Conserved strings in a cluster–Ising model on a square

Each site has a spin ½ with Pauli matrices X, Y, Z, and a string is a product of these. Find the lowest eigenvalue E₀, and the next, of
  (a) H = −X₁Z₂Z₄ − 2Z₁X₂Z₃ − Z₂X₃Z₄ − Z₁Z₃X₄ + 2X₁X₂ − 3X₁X₄ + 2X₂X₃ + 2X₃X₄
  (b) H = −3X₁Z₂Z₄ − 3Z₁X₂Z₃ − 4Z₂X₃Z₄ − 4Z₁Z₃X₄ + 2X₁X₂ + X₁X₄ + X₂X₃ + X₃X₄
  (c) H = −3X₁Z₂Z₄ − 3Z₁X₂Z₃ − Z₂X₃Z₄ − 3Z₁Z₃X₄ − 4X₁X₂ − 4X₁X₄ − 4X₂X₃ − 4X₃X₄

Lower bounds are rounded down. Percentages come from the rounded numbers as printed.

(a) A sum Σ aP of mutually anticommuting strings squares to Σ a², so it is at least −√(Σ a²). Splitting the terms into such groups,
  2X₁X₂ − Z₁Z₃X₄ ≥ −√(4 + 1) = −√5
  2X₂X₃ − X₁Z₂Z₄ ≥ −√(4 + 1) = −√5
  −2Z₁X₂Z₃ − 3X₁X₄ ≥ −√(4 + 9) = −√13
  2X₃X₄ − Z₂X₃Z₄ ≥ −√(4 + 1) = −√5
and E₀ ≥ −3√5 − √13 ≥ −10.3138.

The independent strings q₁ = X₁X₃, q₂ = X₂X₄ and q₃ = Y₁Y₂Z₃Z₄ commute with each other and with every term, so each can be set to ±1. Since Z₁X₂Z₃ = q₃·X₁Z₂Z₄, Z₂X₃Z₄ = q₁·X₁Z₂Z₄, Z₁Z₃X₄ = q₂q₃·X₁Z₂Z₄, X₁X₄ = q₂·X₁X₂, X₂X₃ = q₁·X₁X₂, X₃X₄ = q₁q₂·X₁X₂,
  H = (−1 − 2q₃ − q₁ − q₂q₃)X₁Z₂Z₄ + (2 − 3q₂ + 2q₁ + 2q₁q₂)X₁X₂.
Here X₁Z₂Z₄ and X₁X₂ anticommute. In a sector their sum is traceless, and gives a square root with either sign.

Each row is a sector. Its lowest level is the constant, if any, minus the length of each vector of coefficients.
q₁ q₂ q₃ | coefficients of X₁Z₂Z₄, X₁X₂ | lowest level
+ + + | (−5, 3) | −√34 ≈ −5.831
+ + − | (1, 3) | −√10 ≈ −3.162
+ − + | (−3, 5) | −√34 ≈ −5.831
+ − − | (−1, 5) | −√26 ≈ −5.099
− + + | (−3, −5) | −√34 ≈ −5.831
− + − | (3, −5) | −√34 ≈ −5.831
− − + | (−1, 5) | −√26 ≈ −5.099
− − − | (1, 5) | −√26 ≈ −5.099

Each choice of the q's and of the roots' signs holds one state. So E₀ = −√34 ≈ −5.8310, with four states. The next level is −√26, and the gap is −√26 + √34 ≈ 0.7319. The first bound was 77% too low.

(b) Grouping the terms,
  2X₁X₂ − 4Z₁Z₃X₄ ≥ −√(4 + 16) = −2√5
  X₂X₃ − 3Z₁X₂Z₃ ≥ −√(1 + 9) = −√10
  X₁X₄ − 4Z₂X₃Z₄ ≥ −√(1 + 16) = −√17
  X₃X₄ − 3X₁Z₂Z₄ ≥ −√(1 + 9) = −√10
and E₀ ≥ −2√5 − 2√10 − √17 ≥ −14.9198.

As before,
  H = (−3 − 3q₃ − 4q₁ − 4q₂q₃)X₁Z₂Z₄ + (2 + q₂ + q₁ + q₁q₂)X₁X₂.

q₁ q₂ q₃ | coefficients of X₁Z₂Z₄, X₁X₂ | lowest level
+ + + | (−14, 5) | −√221 ≈ −14.866
+ + − | (0, 5) | −5
+ − + | (−6, 1) | −√37 ≈ −6.083
+ − − | (−8, 1) | −√65 ≈ −8.062
− + + | (−6, 1) | −√37 ≈ −6.083
− + − | (8, 1) | −√65 ≈ −8.062
− − + | (2, 1) | −√5 ≈ −2.236
− − − | (0, 1) | −1

Each choice of the q's and of the roots' signs holds one state. So E₀ = −√221 ≈ −14.8661, with one state. The next level is −√65, and the gap is −√65 + √221 ≈ 6.8038. The first bound was 0.36% too low.

(c) Grouping the terms,
  −4X₁X₂ − 3Z₁X₂Z₃ ≥ −√(16 + 9) = −5
  −4X₂X₃ − 3Z₁Z₃X₄ ≥ −√(16 + 9) = −5
  −4X₁X₄ − 3X₁Z₂Z₄ ≥ −√(16 + 9) = −5
  −4X₃X₄ − Z₂X₃Z₄ ≥ −√(16 + 1) = −√17
and E₀ ≥ −15 − √17 ≥ −19.1232.

As before,
  H = (−3 − 3q₃ − q₁ − 3q₂q₃)X₁Z₂Z₄ + (−4 − 4q₂ − 4q₁ − 4q₁q₂)X₁X₂.

q₁ q₂ q₃ | coefficients of X₁Z₂Z₄, X₁X₂ | lowest level
+ + + | (−10, −16) | −2√89 ≈ −18.868
+ + − | (2, −16) | −2√65 ≈ −16.125
+ − + | (−4, 0) | −4
+ − − | (−4, 0) | −4
− + + | (−8, 0) | −8
− + − | (4, 0) | −4
− − + | (−2, 0) | −2
− − − | (−2, 0) | −2

Each choice of the q's and of the roots' signs holds one state. So E₀ = −2√89 ≈ −18.8680, with one state. The next level is −2√65, and the gap is −2√65 + 2√89 ≈ 2.7434. The first bound was 1.4% too low.